Counting the levels of ArH¹⁸⁺ under −12.5 at R = 1.2

An electron in ℝ³ has H = −½Δ − 18/r_A − 1/r_B in atomic units, with A and B fixed 1.2 apart. How many states, not counting spin, lie below E = −12.5?

Intervals for energies are rounded outwards (lower ends down, upper ends up). The percentage comes from the printed numbers.

The united atom, of charge 19, has n < 19/5 there, or 1 + 4 + 9 = 14 states. The classical phase space holds 17.3. None of this is a proof.

With ξ = (r_A+r_B)/1.2, η = (r_B−r_A)/1.2 and axial angular momentum ±m, 2r_Ar_B(H + 12.5) splits into
X = −∂(ξ²−1)∂ + m²/(ξ²−1) + 9(ξ²−1) − 22.8ξ and Y = −∂(1−η²)∂ + m²/(1−η²) + 9(1−η²) − 20.4η.
Its positive prefactor keeps the number of negative directions, so each pair of eigenvalues with αᵢ + βⱼ < 0 is one level under −12.5, whose united-atom name has l = j+m and n = i+l+1. On Laguerre and Legendre series X and Y are diagonal plus squares. Dropping all squares gives αᵢ ≥ 6(2i+m+1) − m²/4 − 33.44 and βⱼ ≥ l(l+1) − 20.4. Keeping the squares among the first N and L coefficients raises these floors, and setting the other coefficients to zero gives ceilings. That brackets the number of levels at each m:
N | L | m=0 | m=1 | m=2 | m≥3 | states | time
0 | 0 | 0–21 | 0–16 | 0–9 | 0–6 | 0–83 | 1 ms
2 | 3 | 3–16 | 3–8 | 1–4 | 0–1 | 11–42 | 8 ms
3 | 5 | 6–10 | 3–4 | 1 | 0 | 14–20 | 8 ms
4 | 7 | 6–7 | 3 | 1 | 0 | 14–15 | 10 ms
5 | 9 | 6 | 3 | 1 | 0 | 14 | 10 ms

Here are the eigenvalues, each certified to a unit in its last place, and the last β with which each α has a negative sum. All of them grow with m, so the first empty m ends the list.
m = 0: α = −20.5, −11.3, 1.9, 17.9, …; β = −12.4, 2.5, 14.1, 20.9, …. −20.5 pairs up to 14.1 (1sσ to 3dσ); −11.3 pairs up to 2.5 (2sσ, 3pσ); 1.9 pairs up to −12.4 (3sσ).
m = 1: α = −17.3, −5.7, 9.1, …; β = −4.1, 9.3, 19.3, …. −17.3 pairs up to 9.3 (2pπ, 3dπ); −5.7 pairs up to −4.1 (3pπ).
m = 2: α = −13.7, −0.1, …; β = 4.5, 16.8, …. −13.7 pairs up to 4.5 (3dδ).
m = 3: α = −9.8, …; β = 13.8, …. No sum is negative.
That makes exactly 6 + 2×(3 + 1) = 14 states.

The last level in is 3sσ, in [−18.59, −18.58], and the first out is 4fσ, in [−12.07, −12.06]. Phase space was 24% too high.

At R = 0.6, X's last terms become 2.25(ξ²−1) − 11.4ξ, and Y's 2.25(1−η²) − 10.2η.
m = 0: α = −13.5, −8.4, −1.1, 8.5, …; β = −5.4, 3.2, 9.2, 14.3, …. −13.5 pairs up to 9.2 (1sσ to 3dσ); −8.4 pairs up to 3.2 (2sσ, 3pσ); −1.1 pairs up to −5.4 (3sσ).
m = 1: α = −12.8, −5.8, 3.0, …; β = −0.3, 7.5, 14.0, …. −12.8 pairs up to 7.5 (2pπ, 3dπ); −5.8 pairs up to −0.3 (3pπ).
m = 2: α = −11.7, −3.2, …; β = 5.5, 13.4, …. −11.7 pairs up to 5.5 (3dδ).
m = 3: α = −10.4, …; β = 12.5, …. No sum is negative.
That makes exactly 6 + 2×(3 + 1) = 14 states.

At R = 2.4, X's last terms become 36(ξ²−1) − 45.6ξ, and Y's 36(1−η²) − 40.8η.
m = 0: α = −36.8, −16.1, 8.7, 37.0, …; β = −26.6, 0.3, 23.5, 41.6, …. −36.8 pairs up to 23.5 (1sσ to 3dσ); −16.1 pairs up to 0.3 (2sσ, 3pσ); 8.7 pairs up to −26.6 (3sσ).
m = 1: α = −27.6, −4.7, 22.0, …; β = −12.3, 12.9, 33.9, …. −27.6 pairs up to 12.9 (2pπ, 3dπ); −4.7 pairs up to −12.3 (3pπ).
m = 2: α = −18.3, 6.8, …; β = 2.3, 25.7, …. −18.3 pairs up to 2.3 (3dδ).
m = 3: α = −8.7, …; β = 17.1, …. No sum is negative.
That makes exactly 6 + 2×(3 + 1) = 14 states.